Sums of squares for the gap of a qutrit chain with a matrix-product ground state

On an infinite chain with the states |0⟩, |1⟩, |2⟩, Ω has amplitudes ⋯A(s₁)A(s₂)⋯, where
A(0) = [[1,−1], [−2,0]]
A(1) = [[0,1], [0,0]]
A(2) = [[1,0], [0,−1]]
In H = Σhᵢ, each h projects 2 adjacent sites on the kernel of their density matrix in Ω. Bound the bulk gap Δ.

All bounds are rounded outwards (lower ones down, upper ones up). The percentage width comes from the printed bounds, as does the factor after “at least”, which is rounded down.

The entries of A(s₁)A(s₂) give the 2-site states that occur in Ω:
(1,1): 3|00⟩ + |02⟩ − 2|10⟩ + |20⟩ + |22⟩
(1,2): −|00⟩ + |01⟩ + |02⟩ − |12⟩ − |20⟩ + |21⟩
(2,1): −2|00⟩ − 2|02⟩ + 2|20⟩
(2,2): 2|00⟩ − 2|01⟩ + |22⟩
They span 4 of 9 dimensions. Products of length 2 span all 2×2 matrices and 3 sites have exactly 4 zero-energy states. So on any longer stretch those differ only by their end indices, and Ω is the infinite chain's only one. The range of h, split into the parts P that it does not mix, is the orthogonal complement, spanned by these orthogonal vectors (squared norms in brackets):
P₁: φ₁ = |11⟩ (1)
P₂: φ₂ = |12⟩ + |21⟩ (2); φ₃ = |02⟩ + |10⟩ + |20⟩ (3); φ₄ = 2|00⟩ + 2|01⟩ − 2|02⟩ + 2|10⟩ − |12⟩ + |21⟩ (18); φ₅ = |00⟩ − 2|01⟩ − |10⟩ − 2|12⟩ + |20⟩ + 2|21⟩ − 6|22⟩ (51)

The transfer map E(X) = ΣA(s)XA(s)ᵀ is [[2,−1,−1,2], [−2,−1,2,0], [−2,2,−1,0], [4,0,0,1]] on X₁₁,X₁₂,X₂₁,X₂₂. From (x + 3)(x + 2)(x − 1)(x − 5) = 0 its top eigenvalue is λ = 5, with left eigenvector L = [[4,−1], [−1,2]] and right R = [[2,−1], [−1,2]]. The next in modulus is −3, so the correlation length is 1.96.

Upper bound. Superpose, with phases zˣ = e^(ikx), the states in which site x has B in place of A, where B(0) = 4e₁₁ − e₂₁, B(1) = −2e₁₁, B(2) = e₁₂ + 2e₂₁ in matrix units eᵢⱼ. A term of H feels only the copies with B under it, and each φ contributes:
φ | N = ⟨φ|BA + zAB⟩ | tr(N†LNR)/‖φ‖²
φ₁ | −2e₁₂ | 32
φ₂ | −2e₁₁ + 2e₂₂ | 20
φ₃ | ze₁₁ + (2+z)e₁₂ + (1+z)e₂₁ + (−2−2z)e₂₂ | 118/3 + (94/3) cos k
φ₄ | (−2+4z)e₁₁ + (4−2z)e₁₂ − 8ze₂₁ + (2+4z)e₂₂ | 548/9 − (232/9) cos k
φ₅ | (8+6z)e₁₁ + (−8−6z)e₁₂ + (−11−3z)e₂₁ + 5e₂₂ | 1372/17 + (1116/17) cos k
The sum 35638/153 + (10894/153) cos k, over λ²tr(LR) = 350, is the energy per site: 4124/8925 at k = π. Less their component 81/70 along Ω, copies 0,1,2,3 sites apart overlap by 1.63, −0.608, 0.573, −0.307, and the Fourier sum of all overlaps is the squared norm per site, 2924/525. So Δ ≤ 0.0830. The single mode Σₓe^(ikx)(Oₓ − ⟨O⟩)Ω with O = |0⟩⟨2| and k = π gives 0.201. Optimizing B on 1, 2, 3, 4, 5 sites (8, 24, 72, 216, 648 parameters, 3 s) gives Δ ≤ 0.0792, 0.07518, 0.07511, 0.07511, 0.07511 at k = π.

Lower bounds. Let εₘ be the least nonzero level of m consecutive terms with open ends. Terms more than 1 apart commute, so their products are ≥ 0, and ‖h‖ ≤ 1. Squaring the block and adding its translates, as Knabe did, then gives Δ ≥ (mεₘ − 1)/(m − 1), which no length below makes positive. More flexibly, a semidefinite program makes Σᵢⱼhᵢhⱼ/(m − |i − j|) − γΣhᵢ/m + Y⊗1 − 1⊗Y ≥ 0 on the block, where Y acts on the excited states of m − 1 terms, within each class of strings that they connect. Over all translates Y cancels and only distant products are missing, so H² ≥ γH and Δ ≥ γ.
m | largest matrix | εₘ ≥ | unknowns in Y | γ | seconds
2 | 26 | 0.3373 | 11 | fails (≈ −0.17) | 0.02
3 | 80 | 0.2620 | 254 | 0.0677 | 0.1
4 | 242 | 0.1979 | 2927 | 0.07475 | 9

What mattered at m = 3. Each version of that inequality is limited by a worst block state (uncertified), whose products at distance 0, 1, … add up to about the best γ, in units of its energy. With Y = 0 it has 29, 52, 19% of its energy on successive terms, whereas Y forces equal shares.
version | % of its energy in the leading parts of h | products by distance | γ
Y = 0 | P₂: 81, P₁: 19 | 1.000, −1.112, 0.037 | none
no products beyond distance 1 | P₂: 81, P₁: 19 | 1.000, −1.056 | none
full | P₂: 82, P₁: 18 | 1.0000, −0.9669, 0.0347 | 0.0677
The best trial state puts 19, 81% of its energy in P₁, P₂.

So 0.07475 ≤ Δ ≤ 0.07511, a width of 0.48% of the upper bound. The level ε₄ exceeds Δ by a factor of at least 2.6. A ring of 9 sites has gap 0.110 (uncertified), but these bounds are for the infinite chain.